Three proposed lower bounds for BeHe⁵⁺ at R = 0.82

In atomic units and in the continuum, h = −∇²/2 − 4/r₁ − 2/r₂, with the centres fixed 0.82 apart. E is its lowest level.
Test these claims.
(a) Each centre binds the electron by at most its own 1s energy, so E ≥ −8 − 2.
(b) exp(−4r₁ − 2r₂) has the local energy −10 − 8·cos θ, with θ the angle at the electron. Where r₁ = r₂ = 0.82, θ = 60°, and the electron is mostly closer, so E ≥ −10 − 4.
(c) By Teller's theorem the total energy, with the repulsion 8/0.82, is at least that of the separated parts, so E ≥ −8 − 8/0.82.

Final and intermediate bounds are rounded outwards (lower ones down, upper ones up) unless marked otherwise, with their coefficients and those of P rounded in the safe direction. The gap comes from the printed bounds.

1. A bound that holds. Put ξ = (r₁ + r₂)/0.82, η = (r₂ − r₁)/0.82, x = (1 − η)/2 and ψ = (ξ + c)^σ·e^(βη − pξ)P(x), with σ = 4.92/(2p) − 1. Then hψ/ψ + 2p²/0.82² = (GP/P − f)/(2r₁r₂), where y = 1/(ξ + c),
f = σ[2pc + σ + 1 − 2(p(c² − 1) + cσ)y + (σ − 1)(c² − 1)y²] and GP = x(1 − x)(4(p² − β²)P + 4βP′ − P″) + (1 − 2x)((2β − 1.64)P − P′).
By Barta's inequality, P > 0 and GP ≥ P·max f prove that h is at least −2p²/R², with R the distance between the centres. P comes from the power series, and a polynomial is nonnegative on [0, 1] if its coefficients' running sums are.
At p = 1.9, σ = 4.92/3.8 − 1 ≈ 0.29474, and c = 0.9 gives f ≤ 1.390 + 0.057y + 0.040y² ≤ 1.432 for 0 < y ≤ 1/1.9.
With β = 1.2, P = 1 − 0.68x + 0.75x² + 0.1x³ + 0.41x⁴ + 0.34x⁵ has GP − 1.432P = 0.008 − 0.00704x + 0.0112x² + 0.0852x³ + 0.06248x⁴ + 12.32712x⁵ − 9.2844x⁶ − 2.9512x⁷, with running sums 0.008, 0.00096, 0.01216, 0.09736, 0.15984, 12.48696, 3.20256, 0.25136.
So E ≥ −2·1.9²/0.82² ≥ −10.738.

2. A trial state. Take e^(−1.76ξ)Y with Y = 1 + 1.2η + 1.3η² + 0.6η³. The volume element is (ξ² − η²)dξ dη. So for charges Z₁ and Z₂ and a decay rate w in ξ, ⟨h⟩ = 2⟨w²(ξ² − 1) + (1 − η²)Y′²/Y² − R(Z₁ + Z₂)ξ − R(Z₁ − Z₂)η⟩/(R²⟨ξ² − η²⟩), with separate averages over ξ and η. The weight e^(−3.52ξ) on ξ > 1 gives ⟨ξ⟩ = 113/88 and ⟨ξ²⟩ = 6697/3872. Also
Y² = 1 + 2.4η + 4.04η² + 4.32η³ + 3.13η⁴ + 1.56η⁵ + 0.36η⁶ and (1 − η²)Y′² = 1.44 + 6.24η + 9.64η² + 3.12η³ − 7.84η⁴ − 9.36η⁵ − 3.24η⁶.
The weight Y² has mean 31753/10500 on |η| < 1, and gives ⟨η⟩ = 19812/31753, ⟨η²⟩ = 17099/31753 and ⟨(1 − η²)Y′²/Y²⟩ = 27536/31753. So
⟨h⟩ ≈ 2(1.76²·0.7296 + 0.867194 − 4.92·1.28409 − 1.64·0.623941)/(0.82²(1.72960 − 0.538500)), and ⟨h⟩ ≤ −10.522.

3. The claims.
(a) comes to −10, and is false: the trial state lies at least 0.522 below it. Each 1s energy uses the whole kinetic energy, and h has it only once.
(b) comes to −14. That's true, as E ≥ −10.738, but the argument fails. Barta's bound needs the least local energy anywhere, however unlikely the place. On the axis beyond either centre θ = 0, which gives −18.
(c) comes to −17.756 (rounded up). That's true, as E ≥ −10.738, but the argument fails. Teller's theorem is about the Thomas–Fermi functional, not the Schrödinger equation.

Result: −10.738 ≤ E ≤ −10.522. The gap is 2.1% of the trial state's total binding, 10.522.